Building Bazley's bound for ¹Σg⁺, ³Σu⁺ and ¹Σu⁺ in He₄⁶⁺ (line, R = 0.8 bohr)

Two electrons move in the continuum around fixed nuclei: He(1), He(2), He(3) and He(4) lie on a line in that order, with spacing R, where R = 0.8. In atomic units Ĥ = h₁ + h₂ + 1/r₁₂, with h = −∇²/2 − 2/r_He(1) − 2/r_He(2) − 2/r_He(3) − 2/r_He(4). Energies omit the nuclear repulsion, 3·4/0.8 + 2·4/1.6 + 4/2.4 ≈ 21.667. The point group is D∞h, of whose rotations about the z axis only multiples of 45° are used to sort the states. In each of the sectors ¹Σg⁺ (totally symmetric), ³Σu⁺ (transforming like z) and ¹Σu⁺, the levels are E₀ ≤ E₁ ≤ …, with each multiplet counted once. Which configurations carry the lower bound on E₀?

Bounds are rounded outwards (lower ones down, upper ones up). Gaps and percentages come from the printed numbers.

The states of h below −1.6 are counted by the eigenvalues above 1 of its Birman–Schwinger kernel. Expanding that in 2024 Sturmians, with a bound on the rest, shows that eigenvalue number 28 is at most 0.978, so there are only 27: 5×σg + 4×σu + 3×πu + 2×πg + 2×δg + δu + φu. Gaussian orbitals |i⟩ approximate those, and πu + σu + σg + πg more, marked °, allow for correlation. Bounds on their residuals prove h ≥ Σ eᵢ|i⟩⟨i| − 1.6(1 − P), where P projects on all 33. These are the main ones used below, with their radius about the centre of charge, their mean inverse distance from each kind of centre (which shows where they sit) and their e:

orbital | √⟨r²⟩ | ⟨1/r_He(1)⟩ | ⟨1/r_He(2)⟩ | e
1σg | 0.744 | 0.97 | 1.89 | −8.484
1σu | 1.07 | 1.29 | 1.38 | −6.971
2σg | 1.32 | 1.35 | 1.07 | −5.263
1πu | 1.22 | 0.71 | 0.99 | −4.468
2σu | 1.6 | 0.96 | 1.17 | −3.664
3σg | 1.7 | 0.62 | 0.78 | −3.508
1πg | 1.6 | 0.72 | 0.75 | −3.310
3σu | 2.2 | 0.72 | 0.58 | −2.545
4σg | 2.6 | 0.55 | 0.54 | −2.420
5σg | 3.0 | 0.40 | 0.45 | −1.971
4σu | 3.0 | 0.45 | 0.52 | −1.924
5σu° | 2.1 | 1.19 | 1.34 | −1.183
6σg° | 1.9 | 0.69 | 1.48 | −0.827

Without repulsion a configuration has its bare energy, the sum of its e. A state with an electron outside P is only known to lie above −8.484 − 1.6 = −10.084, a ceiling on every bound from these orbitals. Bazley's projection restores part of the repulsion: by Cauchy–Schwarz, 1/r₁₂ is at least the operator that is (Q r₁₂ Q)⁻¹ on a set Q of configurations and 0 elsewhere, so that replacement lowers every level. A bound is set either by an eigenvalue of the matrix inside Q or by something left outside. Q starts from the lowest configuration. Each later step adds the lowest one outside if that holds the bound down, and otherwise the one that gains most at that step. The first few give a certificate: with their bare energies D on a diagonal and a rounded matrix M ≥ Q r₁₂ Q, completing squares in D + M⁻¹ − x leaves as many negative ones as there are eigenvalues below x. That is done with the exact M⁻¹ and shown rounded, without terms under 0.0005, and rounding M and x can leave it a little below the table's row for the same configurations. The conclusions use each table's last row, and not these short certificates.

¹Σg⁺ has 6·7/2 (σg⊗σg) + 5·6/2 (σu⊗σu) + 4·5/2 (πu⊗πu) + 3·4/2 (πg⊗πg) + 2·3/2 (δg⊗δg) + 1·2/2 (δu⊗δu) + 1·2/2 (φu⊗φu) = 57 configurations. From above, 256 correlated Gaussians give −15.6771, which leaves 1.2909 to recover from bare (1σg)².

added to Q | its bare energy | bound set by | E₀ ≥ | recovered
(1σg)² | −8.484 − 8.484 = −16.968 | Q's matrix | −15.916 | 81.5%
1σg 2σg | −8.484 − 5.263 = −13.747 | Q's matrix | −15.872 | 84.9%
(1σu)² | −6.971 − 6.971 = −13.942 | Q's matrix | −15.843 | 87.1%
1σg 3σg | −8.484 − 3.508 = −11.992 | Q's matrix | −15.830 | 88.2%
1σu 2σu | −6.971 − 3.664 = −10.635 | Q's matrix | −15.818 | 89.1%
1σg 6σg° | −8.484 − 0.827 = −9.311 | Q's matrix | −15.810 | 89.7%
1σg 5σg | −8.484 − 1.971 = −10.455 | Q's matrix | −15.803 | 90.2%
all 57 |  | Q's matrix | −15.750 | 94.4%

For the first three, with x = −15.845:

rows of M | rows of M⁻¹, to four decimals | diagonal of D + M⁻¹ − x
0.951  −0.263  0.262 | 1.1473  0.1746  −0.1725 | 0.0243
−0.263  1.335  −0.398 | 0.1746  0.8484  0.2178 | 2.9464
0.262  −0.398  1.340 | −0.1725  0.2178  0.8447 | 2.7477

The quadratic form is about 2.946(v₂ + 0.059v₁ + 0.074v₃)² + 2.732(v₃ − 0.068v₁)² + 0.0014v₁². Outside Q nothing is below 1σg 3σg at −11.992, so E₀ ≥ −15.845, against the table's −15.843.

³Σu⁺ has 6·5 (σg⊗σu) + 4·3 (πu⊗πg) + 2·1 (δg⊗δu) = 44 configurations. From above, 256 correlated Gaussians give −14.6787, which leaves 0.7763 to recover from bare 1σg 1σu.

added to Q | its bare energy | bound set by | E₀ ≥ | recovered
1σg 1σu | −8.484 − 6.971 = −15.455 | Q's matrix | −14.764 | 89.0%
1σu 2σg | −6.971 − 5.263 = −12.234 | Q's matrix | −14.728 | 93.6%
1σg 2σu | −8.484 − 3.664 = −12.148 | Q's matrix | −14.717 | 95.1%
2σg 2σu | −5.263 − 3.664 = −8.927 | Q's matrix | −14.711 | 95.8%
1σu 4σg | −6.971 − 2.420 = −9.391 | Q's matrix | −14.709 | 96.1%
1πu 1πg | −4.468 − 3.310 = −7.778 | Q's matrix | −14.708 | 96.2%
2σu 4σg | −3.664 − 2.420 = −6.084 | Q's matrix | −14.707 | 96.4%
all 44 |  | Q's matrix | −14.699 | 97.4%

For the first three, with x = −14.719:

rows of M | rows of M⁻¹, to four decimals | diagonal of D + M⁻¹ − x
1.448  −0.404  0.241 | 0.7476  0.1515  −0.0885 | 0.0116
−0.404  1.845  −0.255 | 0.1515  0.5849  0.0704 | 3.0699
0.241  −0.255  1.600 | −0.0885  0.0704  0.6495 | 3.2205

The quadratic form is about 3.221(v₃ − 0.027v₁ + 0.022v₂)² + 3.068(v₂ + 0.050v₁)² + 0.0015v₁². Outside Q nothing is below 1σg 3σu at −11.029, so E₀ ≥ −14.719, against the table's −14.717.

¹Σu⁺ has 6·5 (σg⊗σu) + 4·3 (πu⊗πg) + 2·1 (δg⊗δu) = 44 configurations. From above, 256 correlated Gaussians give −14.1217, which leaves 1.3333 to recover from bare 1σg 1σu.

added to Q | its bare energy | bound set by | E₀ ≥ | recovered
1σg 1σu | −8.484 − 6.971 = −15.455 | Q's matrix | −14.372 | 81.2%
1σg 2σu | −8.484 − 3.664 = −12.148 | Q's matrix | −14.311 | 85.8%
1σu 3σg | −6.971 − 3.508 = −10.479 | Q's matrix | −14.300 | 86.6%
1σu 2σg | −6.971 − 5.263 = −12.234 | Q's matrix | −14.290 | 87.4%
1πu 1πg | −4.468 − 3.310 = −7.778 | Q's matrix | −14.282 | 88.0%
1σg 4σu | −8.484 − 1.924 = −10.408 | Q's matrix | −14.276 | 88.4%
1σg 5σu° | −8.484 − 1.183 = −9.667 | Q's matrix | −14.271 | 88.8%
all 44 |  | Q's matrix | −14.224 | 92.3%

For the first three, with x = −14.301:

rows of M | rows of M⁻¹, to four decimals | diagonal of D + M⁻¹ − x
0.923  −0.314  −0.126 | 1.1776  0.2412  0.0887 | 0.0236
−0.314  1.558  −0.068 | 0.2412  0.6923  0.0417 | 2.8453
−0.126  −0.068  1.858 | 0.0887  0.0417  0.5458 | 4.3678

The quadratic form is about 4.368(v₃ + 0.020v₁ + 0.010v₂)² + 2.845(v₂ + 0.084v₁)² + 0.0015v₁². Outside Q nothing is below 1σu 2σg at −12.234, so E₀ ≥ −14.301, against the table's −14.300.

Taking out of the full Q every configuration with an orbital of one symmetry lowers the bounds by:

orbitals | ¹Σg⁺ | ³Σu⁺ | ¹Σu⁺
σg | 1.218 (to bare (1σg)²) | 0.756 (to bare 1σg 1σu) | 1.231 (to bare 1σg 1σu)
σu | 0.061 | 0.756 (to bare 1σg 1σu) | 1.231 (to bare 1σg 1σu)
πu | 0.027 | 0.004 | 0.027
πg | 0.005 | 0.004 | 0.027
δg | under 0.001 | under 0.001 | under 0.001
δu | under 0.001 | under 0.001 | under 0.001
φu | under 0.001 | unused | unused

The full bounds took 38 s. In the vector that attains each (uncertified), the slack comes from the projected repulsion and from replacing h by e. Those two parts reach from the unrounded bound up to that vector's own true energy, and so need not add up to the gap to the Gaussians' upper bound. That gap is also given relative to the ionization energy (the ion's ground energy, from a separate trial function, less this level's upper bound: −8.482 + 15.677 = 7.195 for ¹Σg⁺, −8.482 + 14.678 = 6.196 for ³Σu⁺, −8.482 + 14.121 = 5.639 for ¹Σu⁺).

sector | leading weights | true − projected repulsion | ⟨h₁ + h₂⟩ − bare | gap
¹Σg⁺ | (1σg)² 0.981, (1σu)² 0.0091, 1σg 2σg 0.0070 | 1.2340 − 1.1519 = 0.0821 | 0.0045 | 0.0729 (1.0%)
³Σu⁺ | 1σg 1σu 0.995, 1σu 2σg 0.0034, 1σg 2σu 0.0011 | 0.7580 − 0.7400 = 0.0180 | 0.0037 | 0.0203 (0.33%)
¹Σu⁺ | 1σg 1σu 0.985, 1σg 2σu 0.010, 1σu 2σg 0.0019 | 1.2985 − 1.1782 = 0.1203 | 0.0045 | 0.1023 (1.8%)